Bounds from concavity in the t–J model on the plaquette ladder at n = 1/4

Spin-½ electrons move on an infinite one-dimensional lattice with sites A, B, C and D in each cell, and the operators c are projected so that no site is doubly occupied. Each cell's bonds, with the far end's cell offset in brackets, are of three types:
  α (in plaquettes): A–B, C–D, with t = 1, J = 0.2
  β (in plaquettes): A–C, B–D, with t = 1, J = 0.2
  γ (between plaquettes): B–A(1), D–C(1), with t = 0.3, J = 0.02
Each site has three bonds.

  H = Σ_bonds [−t T_ij + J(S_i·S_j − (1/4) n_i n_j)],

with T_ij = Σ_σ (c†_iσ c_jσ + h.c.), n_i = n_i↑ + n_i↓ and S_i the spin at i. There are n = 1/4 electrons per site, or 1 per cell, and e is the ground-state energy per site. Let x = 0.3 be the hopping on the γ bonds. What do energy bounds at other values of x prove about w = ⟨∂H/∂x⟩ per site, in any ground state at x = 0.3?

Bounds on e and w are rounded outwards (lower ones down, upper ones up). Gaps come from the printed numbers.

Here w = −0.5⟨T_ij on γ bonds⟩, averaged over equivalent terms. The ground state at x = 0.3 is a trial state at any other x, so e(x) ≤ e(0.3) + (x − 0.3)w. A lower bound at a larger x therefore limits w from below, and one at a smaller x from above.

Lower bounds come from Anderson's argument. In a symmetry-averaged state equivalent terms have equal means, so one cell of H − μ Σ n_i has the same mean as any cluster operator h with the same total coefficient for each type of term. That mean is at least the lowest level of h over all particle numbers. All sites are equivalent. The coefficients are optimized on the sites A0 B0 C0 D0 A1, and then on A0 B0 C0 D0 A1 B1 C1 D1 A2 C2, there with T_ij and S_i·S_j allowed on further pairs, in 6 s a point. Sites are named by position, so B1 is site B of cell 1. Upper bounds are from matrix-product states of bond dimension up to 56. The gap between the two is given relative to the energy that the upper bound gains over uncorrelated sites, filled at random.

At x = 0.3, with sites numbered from 1 as listed, the coefficients on five sites, at μ = −1.43, round to
  h = −1.38 T_12 − 0.62 T_34 − 0.67 T_13 − 1.33 T_24 − 0.6 T_25 + 0.37 S_1·S_2 + 0.03 S_3·S_4 + 0.07 S_1·S_3 + 0.33 S_2·S_4 + 0.04 S_2·S_5 − 0.28 n_1 n_2 + 0.18 n_3 n_4 + 0.13 n_1 n_3 − 0.23 n_2 n_4 − 0.01 n_2 n_5 + 1.32 n_1 + 2.35 n_2 + 0.64 n_3 + 1.23 n_4 + 0.18 n_5.
With 0, 1, 2, … electrons the lowest levels are about 0.00, −0.716, −0.712, −0.11, 1.85, 5.11. The proved minimum gives e ≥ [−0.7165 − 1.43]/4 ≥ −0.5367. A separate certificate, not shown, has less rounded coefficients, and its own minimum over all particle numbers gives −0.5364.

At x = 0.6, the coefficients on five sites, at μ = −1.6, round to
  h = −1.37 T_12 − 0.63 T_34 − 0.59 T_13 − 1.41 T_24 − 1.2 T_25 + 0.4 S_1·S_2 − 0.03 S_1·S_3 + 0.43 S_2·S_4 + 0.04 S_2·S_5 − 0.31 n_1 n_2 + 0.21 n_3 n_4 + 0.26 n_1 n_3 − 0.36 n_2 n_4 − 0.01 n_2 n_5 + 1.14 n_1 + 2.92 n_2 + 0.53 n_3 + 1.22 n_4 + 0.59 n_5.
The levels are about 0.00, −0.808, −0.806, 0.15, 2.08, 5.77. The proved minimum gives e ≥ [−0.8083 − 1.6]/4 ≥ −0.6021. A separate certificate with less rounded coefficients gives −0.6020.

The table's other lower bounds, including all those on 10 sites, come from separate certificates that are not shown. Unless stated otherwise, what follows uses the better lower bound in each row.
x | lower bound, 5 sites | lower bound, 10 sites | upper bound | uncorrelated sites | gap
0 | −0.5007 | −0.5006 | – | – | –
0.075 | −0.5035 | −0.5016 | – | – | –
0.15 | −0.5112 | −0.5048 | −0.5037 | −0.0033 | 0.22%
0.225 | −0.5226 | −0.5104 | – | – | –
0.3 | −0.5364 | −0.5181 | −0.5136 | −0.0033 | 0.88%
0.45 | −0.5679 | −0.5385 | – | – | –
0.6 | −0.6020 | −0.5637 | −0.5501 | −0.0033 | 2.5%
0.9 | −0.6734 | −0.6218 | – | – | –
1.2 | −0.7464 | −0.6855 | – | – | –

The chords from x = 0.3 are:
  to 0: w ≤ (−0.5136 + 0.5006)/0.3 ≤ −0.043
  to 0.075: w ≤ (−0.5136 + 0.5016)/0.225 ≤ −0.053
  to 0.15: w ≤ (−0.5136 + 0.5048)/0.15 ≤ −0.058
  to 0.225: w ≤ (−0.5136 + 0.5104)/0.075 ≤ −0.042
  to 0.45: w ≥ (−0.5385 + 0.5136)/0.15 ≥ −0.166
  to 0.6: w ≥ (−0.5637 + 0.5136)/0.3 ≥ −0.167
  to 0.9: w ≥ (−0.6218 + 0.5136)/0.6 ≥ −0.181
  to 1.2: w ≥ (−0.6855 + 0.5136)/0.9 ≥ −0.191
So −0.166 ≤ w ≤ −0.058, from x = 0.45 and 0.15. The trial state has −0.086 (uncertified). With five sites the range is −0.259 to −0.044. The short chord to 0.225 is not the best, and over so small a step the gap 0.0045 amounts to 0.060 in w.

At x = 0.15 the best chords go to 0.225 and 0.075: w ≥ (−0.5104 + 0.5037)/0.075 ≥ −0.090 and w ≤ (−0.5037 + 0.5016)/0.075 ≤ −0.028, against −0.044 in the trial state.
At x = 0.6 the best chords go to 1.2 and 0.3: w ≥ (−0.6855 + 0.5501)/0.6 ≥ −0.226 and w ≤ (−0.5501 + 0.5181)/0.3 ≤ −0.106, against −0.153 in the trial state.
Thus w falls by at least 0.016 from x = 0.15 to 0.6. Concavity also fills in the table: e(0.375) is at least the average of −0.5181 and −0.5385, so at least −0.5283, and at most −0.5136 + 0.075 × (−0.058) ≤ −0.5179.